The mixture A₅B₂ in a two-dimensional trap, with Gaussian forces

Five bosons A of mass 1 and two bosons B of mass 4 move in ℝ², each with p²/2m + ½mx² (ħ = ω = 1). A pair at distance r has V = 0.2 exp(−r²) for AA, V = −0.8 exp(−r²) for AB and V = 0.2 exp(−r²) for BB. E is the ground-state energy.

Bounds, including those on the pairs' levels, are rounded outwards (lower ones down, upper ones up). The gap and percentages come from the printed numbers.

The total mass is 5 + 8 = 13. Post's identity makes H − 1 a sum of pair terms ½wp² + ½kr² + V, with k = mm′/13 and w = (m + m′)²/(13mm′). Bazley's projection certifies their levels.
pair | number | k | w | √(wk) | first order | level ≥
AA | 10 | 1/13 | 4/13 | 0.1538 | 0.1538 + 0.0667 | 0.2121
AB | 10 | 4/13 | 25/52 | 0.3846 | 0.3846 − 0.3556 | −0.0253
BB | 1 | 16/13 | 4/13 | 0.6154 | 0.6154 + 0.1333 | 0.7469
So E ≥ 1 + 10 × 0.2121 − 10 × 0.0253 + 0.7469 = 3.6149.

The internal kinetic energy of A₅ and B₂ can be reshared, since any normalized mix of pᵢ − P/N, pⱼ − P′/N′ and two species' relative momentum is conjugate to r, with P and P′ their total momenta. A share s from N bosons of total mass M gives like pairs w = 4s/M, and n unlike pairs √w = Σ√(s(N − 1)²/Mn) + √((M + M′)²/13MM′n). A gives 0.1 (was 5/13) to AA and 0.9 (was 8/13) to AB; B gives 0.64 (was 5/13) to AB and 0.36 (was 8/13) to BB (0.35 s to optimize).
pair | w, rounded down | √(wk) | first order | level ≥
AA | 0.1 × 4/5 ≥ 0.080000 | 0.078446 | 0.0784 + 0.0990 | 0.1574
AB | [√(0.9 × 8/25) + √(0.64 × 1/80) + √(13/400)]² ≥ 0.65024 | 0.4473 | 0.4473 − 0.3260 | 0.0734
BB | 0.36 × 1/2 ≥ 0.18000 | 0.4707 | 0.4707 + 0.1447 | 0.6134
Now E ≥ 1 + 10 × 0.1574 + 10 × 0.0734 + 0.6134 = 3.9214.

From above take exp(−½Σar²), with a = 0.059 for AA, 0.47 for AB and 1.2 for BB. A pair has ⟨r²⟩ = R and ⟨exp(−r²)⟩ = (1 + R)^(−1), where R is its resistance in a network of conductances a. Modes within A have stiffness 5 × 0.059 + 2 × 0.47 = 1.235 and within B have stiffness 5 × 0.47 + 2 × 1.2 = 4.75. Energies are rounded up.
pair | R | (1/2)a(1/m + 1/m′) | (1/2)kR | ⟨V⟩ | all such pairs
AA | 2/1.235 ≈ 1.6194 | 0.05900 | 0.06229 | 0.07636 | 1.97650
AB | (4/5)/1.235 + (1/2)/4.75 + 1/4.700 ≈ 0.9658 | 0.29375 | 0.14859 | −0.40695 | 0.35390
BB | 2/4.75 ≈ 0.42105 | 0.30000 | 0.25911 | 0.14075 | 0.69986
With the centre of mass, E ≤ 4.0303.

So 3.9214 ≤ E ≤ 4.0303. The gap 0.1089 is 2.2% of the trial state's Σ|⟨V⟩| = 4.97, and resharing closed 74% of Post's. Gaussians of the unrounded widths overshoot the reshared levels by totals of 0.0595 for AA, 0.0487 for AB and 0.0002 for BB, leaving 0.0005 for the trial state's extra kinetic energy and rounding. Attraction wins, as E is below the free 7.

Changing only AB gives:
V for AB | A's share to AB | Post | reshared | upper
0.8 exp(−r²) | 0.52 | 10.636 | 10.655 | 10.874
−0.4 exp(−r²) | 0.84 | 5.791 | 5.923 | 5.988
−1.6 exp(−r²) | 0.949 | −1.303 | −0.552 | −0.348